Order of two Bloch levels at Γ in a tetragonal lattice with space group P4bm

A particle in the infinite continuum has H = −∇² + V, with

V = −0.4 C₁ − 0.6 C₂ + 0.3 C₃
C₁ = sin z
C₂ = cos x cos y cos z
C₃ = sin 2x sin y cos z − sin x sin 2y cos z

The coordinates are the phases bᵢ·r of the cell's reciprocal basis, so ∇² = ∂x² + ∂y² + 1.5∂z², with energies in units of ħ²b₁²/2m. Reciprocal vectors G = (h, j, l) have integer entries, and |G|² = h² + j² + 1.5l².

At Bloch vector k = (0, 0, 0), sector A is even under (x, y, z) → (y + π, x + π, z), and odd under (−x + π, y + π, z). Sector B is odd under (−x + π, y + π, z) and (−y + π, −x + π, z). Bound their lowest levels, E_A and E_B, and Δ = E_B − E_A.

Bounds are rounded outwards (lower ones down, upper ones up). Percentages and bounds on Δ come from the printed numbers.

Term by term V ≥ −(0.4×1 + 0.6×1 + 0.3×2) = −1.6, and subdividing the cell proves V ≥ v = −0.835.

Sector A has symmetrized waves of kinetic energy 1, 2, 2.5, …, of which 13 are needed.

function | kinetic energy t | mean square
f₁ = cos x − cos y | 1 | 1
f₂ = cos x cos z − cos y cos z | 2.5 | 1/2
f₃ = cos x sin z − cos y sin z | 2.5 | 1/2
f₄ = sin x sin y cos z | 3.5 | 1/8
f₅ = cos 2x cos y cos z − cos x cos 2y cos z | 6.5 | 1/4
f₆ = cos x cos 2z − cos y cos 2z | 7 | 1/2
f₇ = cos x sin 2z − cos y sin 2z | 7 | 1/2
f₈ = sin x sin y sin 2z | 8 | 1/8
f₉ = sin 2x sin 2y cos z | 9.5 | 1/8
f₁₀ = cos 2x cos y sin 2z − cos x cos 2y sin 2z | 11 | 1/4
f₁₁ = sin 3x sin y cos z + sin x sin 3y cos z | 11.5 | 1/4
f₁₂ = sin 2x sin 2y sin 2z | 14 | 1/8
f₁₃ = sin 3x sin y sin 2z + sin x sin 3y sin 2z | 16 | 1/4

C₁f₁ = f₃
C₂f₁ = −(1/2) f₂ + (1/2) f₅
C₃f₁ = f₄ − f₉ + (1/2) f₁₁
Vf₁ = 0.3 f₂ − 0.4 f₃ + 0.3 f₄ − 0.3 f₅ − 0.3 f₉ + 0.15 f₁₁
C₁f₃ = (1/2) f₁ − (1/2) f₆
C₂f₃ = −(1/4) f₇ + (1/4) f₁₀
C₃f₃ = (1/2) f₈ − (1/2) f₁₂ + (1/4) f₁₃
Vf₃ = −0.2 f₁ + 0.2 f₆ + 0.15 f₇ + 0.15 f₈ − 0.15 f₁₀ − 0.15 f₁₂ + 0.075 f₁₃

So f₁ has energy θ = 1, and squared couplings (after normalization) w₂ = 0.3²/2 = 0.045, w₃ = 0.4²/2 = 0.08, w₄ = 0.3²/8 = 0.01125, w₅ = 0.3²/4 = 0.0225, w₉ = 0.3²/8 = 0.01125 and w₁₁ = 0.15²/4 = 0.005625. Orthogonal to f₁ and f₃, H ≥ t + v ≥ 2 − 0.835 = 1.165. So E = 0.879 is a lower bound if the Schur complement of H − E on f₁ and f₃ is nonnegative. Each other function lowers that by at most the product of its couplings over t + v − E, which leaves [[a, b], [b, c]], with
a = 0.121 − 0.045/0.786 − 0.01125/1.786 − 0.0225/4.786 − 0.01125/7.786 − 0.005625/9.786 ≥ 0.0507
c = 0.8105 − 0.03125/5.286 − 0.0028125/6.286 − 0.005625/9.286 − 0.0028125/12.286 − (9/6400)/14.286 ≥ 0.8032
b = −0.2
As a > 0 and ac ≥ b², E_A ≥ 0.879. From above, f₁ + u f₃ has energy (1 − 0.4 u + 1.25 u²)/(1 + 0.5 u²), and u = 0.26 gives E_A ≤ 0.949.

Sector B starts at t = 1, 2.5, 2.5, …, of which nine are needed.

function | t | mean square
g₁ = cos x + cos y | 1 | 1
g₂ = cos x cos z + cos y cos z | 2.5 | 1/2
g₃ = cos x sin z + cos y sin z | 2.5 | 1/2
g₄ = cos 2x cos y cos z + cos x cos 2y cos z | 6.5 | 1/4
g₅ = cos x cos 2z + cos y cos 2z | 7 | 1/2
g₆ = cos x sin 2z + cos y sin 2z | 7 | 1/2
g₇ = cos 2x cos y sin 2z + cos x cos 2y sin 2z | 11 | 1/4
g₈ = sin 3x sin y cos z − sin x sin 3y cos z | 11.5 | 1/4
g₉ = sin 3x sin y sin 2z − sin x sin 3y sin 2z | 16 | 1/4

C₁g₁ = g₃
C₂g₁ = (1/2) g₂ + (1/2) g₄
C₃g₁ = (1/2) g₈
Vg₁ = −0.3 g₂ − 0.4 g₃ − 0.3 g₄ + 0.15 g₈
C₁g₃ = (1/2) g₁ − (1/2) g₅
C₂g₃ = (1/4) g₆ + (1/4) g₇
C₃g₃ = (1/4) g₉
Vg₃ = −0.2 g₁ + 0.2 g₅ − 0.15 g₆ − 0.15 g₇ + 0.075 g₉

Here θ = 1, and w₂ = 0.3²/2 = 0.045, w₃ = 0.4²/2 = 0.08, w₄ = 0.3²/4 = 0.0225 and w₈ = 0.15²/4 = 0.005625. Keeping g₁ and g₃, with E = 0.886 below 2.5 − 0.835:
a = 0.114 − 0.045/0.779 − 0.0225/4.779 − 0.005625/9.779 ≥ 0.0509
c = 0.807 − 0.03125/5.279 − 0.005625/9.279 − (9/6400)/14.279 ≥ 0.8003
b = −0.2
As a > 0 and ac ≥ b², E_B ≥ 0.886. From above, g₁ + u g₃ has energy (1 − 0.4 u + 1.25 u²)/(1 + 0.5 u²), and u = 0.26 gives E_B ≤ 0.949.

So far −0.063 ≤ Δ ≤ 0.07, which leaves the order open. Now let P project on a sector's n functions of least kinetic energy, listed above or not. Ritz's upper bound ignores the rest. Schur's lower bound keeps the couplings to them, but lowers V to −0.835 among them. Aronszajn's lowers W = V + 0.835 ≥ 0 to WP(PWP)⁻¹PW, and also bounds the second level, which Temple's inequality needs.

sector | n | Ritz (upper) | Schur | Aronszajn | Temple | (upper − best lower)/splitting | time
A | 1 | 1.00 | 0.83 | 0.85 | −0.07 | 2641% | 5 ms
A | 4 | 0.921 | 0.907 | 0.907 | 0.865 | 246% | 5 ms
A | 9 | 0.9127 | 0.9098 | 0.9099 | 0.8915 | 49% | 5 ms
A | 20 | 0.91077 | 0.91007 | 0.91008 | 0.90407 | 12% | 6 ms
A | 45 | 0.91012688 | 0.91012596 | 0.91012597 | 0.91010785 | 0.016% | 11 ms
A | 101 | 0.91012601 | 0.91012600 | 0.91012600 | 0.91012591 | 0.00018% | 29 ms
B | 1 | 1.00 | 0.84 | 0.86 | 0.76 | 2465% | 4 ms
B | 3 | 0.9209 | 0.9150 | 0.9150 | 0.9009 | 104% | 4 ms
B | 8 | 0.91641 | 0.91575 | 0.91575 | 0.91238 | 12% | 4 ms
B | 21 | 0.915818 | 0.915806 | 0.915806 | 0.915713 | 0.21% | 6 ms
B | 48 | 0.91580663 | 0.91580660 | 0.91580660 | 0.91580629 | 0.00053% | 11 ms

Hence 0.00568059 ≤ Δ ≤ 0.00568063, and A is lower. Among all the levels at this k (uncertified), E_A is band 2 and E_B is band 3.

First-order perturbation theory gives Δ = 0, missing the splitting. Second order gives 1 − 0.125/1.5 − 0.01125/2.5 − 0.0225/5.5 − 0.01125/8.5 − 0.005625/10.5 ≈ 0.90622 for A, which is provably too low, by about 69% of |Δ|. For B it gives 1 − 0.125/1.5 − 0.0225/5.5 − 0.005625/10.5 ≈ 0.91204, which is provably too low, by about 66% of |Δ|.

Against E_A ≈ 0.910126, at n = 9 the Ritz value, 0.912640, is 0.002514 too high and the Schur bound, 0.909864, is 0.000262 too low. The omitted part of the state has mean kinetic energy 9.2 and mean potential −0.08 (uncertified), where the bound assumes −0.835. Giving every omitted function the least of their kinetic energies, 7, makes the Schur bound 0.908568, which multiplies its error by 5.9. Using the floor −1.6 instead makes the Schur bound 0.909539, which multiplies its error by 2.2.